Ground state of 20 particles with the inverse-cube repulsion 1/r³ in a hard-walled ball

20 identical classical particles are confined to the ball ρ ≤ 1 in 3 dimensions. Each of the 190 pairs adds v = 1/r³, with r the straight-line distance. Enclose the lowest energy E₀ over all configurations.

Bounds are rounded outwards (lower ones down, upper ones up). Gaps come from the printed bounds, and shares of the gap are rounded so that they add up.

The tangent in r² at r = 1.45 gives v ≥ 0.82004 − 0.23402r² (rounded outwards). All points lie in a ball of squared radius 1, so Σ_pairs r² ≤ 400, and E₀ ≥ 62.1.

The best of 600 numerical descents (point group D3h), with its particles grouped by ρ, and with distances and energies from the unrounded positions:
particles | ρ | nearest r | Σv within
20 | 1 | 0.793 | 131.81
The total, verified and rounded up, gives E₀ ≤ 131.9.

Let K(x, x′) = Σ_m K_m(ρ, ρ′) P_m(cos γ), with Legendre polynomials of the angle γ at the centre. If each K_m is a positive semidefinite form in a few functions of ρ, then Σ_ij K, with i = j included, is a sum of squares. Subtracting it and sharing the one-body terms among the pairs gives E₀ ≥ 190 min [v − 2K(x, x′) + W(x) + W(x′)] with W = −K(x, x)/19. With functions adapted to the trial configuration above, a semidefinite program picks K at sampled positions, and the minimum is then bounded rigorously on small cells that cover all positions. Its dual, the relaxed optimum, is a pair distribution that no configuration need have. The table gives its (uncertified) particle count and mean ρ. Gaps are relative to 20a|v′(a)| = 120, with a = 0.794 the median nearest distance.
functions for m = 0, 1, … | relaxed optimum | lower bound | gap | seconds
3 1 1 1 | 20 at 1 | 107.5 | 20% | 5.9
4 2 2 1 1 | 20 at 1 | 119.8 | 10% | 6.2
4 3 2 2 1 1 1 | 20 at 1 | 130.2 | 1.4% | 6.7
5 3 3 2 2 2 1 1 1 0 1 | 20 at 1 | 130.3 | 1.3% | 7.4
6 4 3 3 3 2 2 1 2 1 1 1 1 | 20 at 1 | 130.4 | 1.3% | 8.7

A harmonic costs nothing on a thin shell where its own sum vanishes. On the trial's largest row, the unrounded angles give Σ_ij P_m(cos γ) = 0, 0.001, 0.07, 0.19, 0.002, 4.02, 14.25, 102.5, 12.37, 3.01, 7.99, 11.54 for m = 1 to 12. Of the best kernel's gap of 1.5 (with shares from unrounded values), 51% is the trial's Σ_ij K, led by m = 6 (16%), m = 9 (11%), m = 11 (7%) and m = 4 (6%). Passing from sampled positions to whole cells loses 3%, and the rest is pairs above the minimum.

In all, 130.4 ≤ E₀ ≤ 131.9, a gap of 1.3% against the tangent's 58%.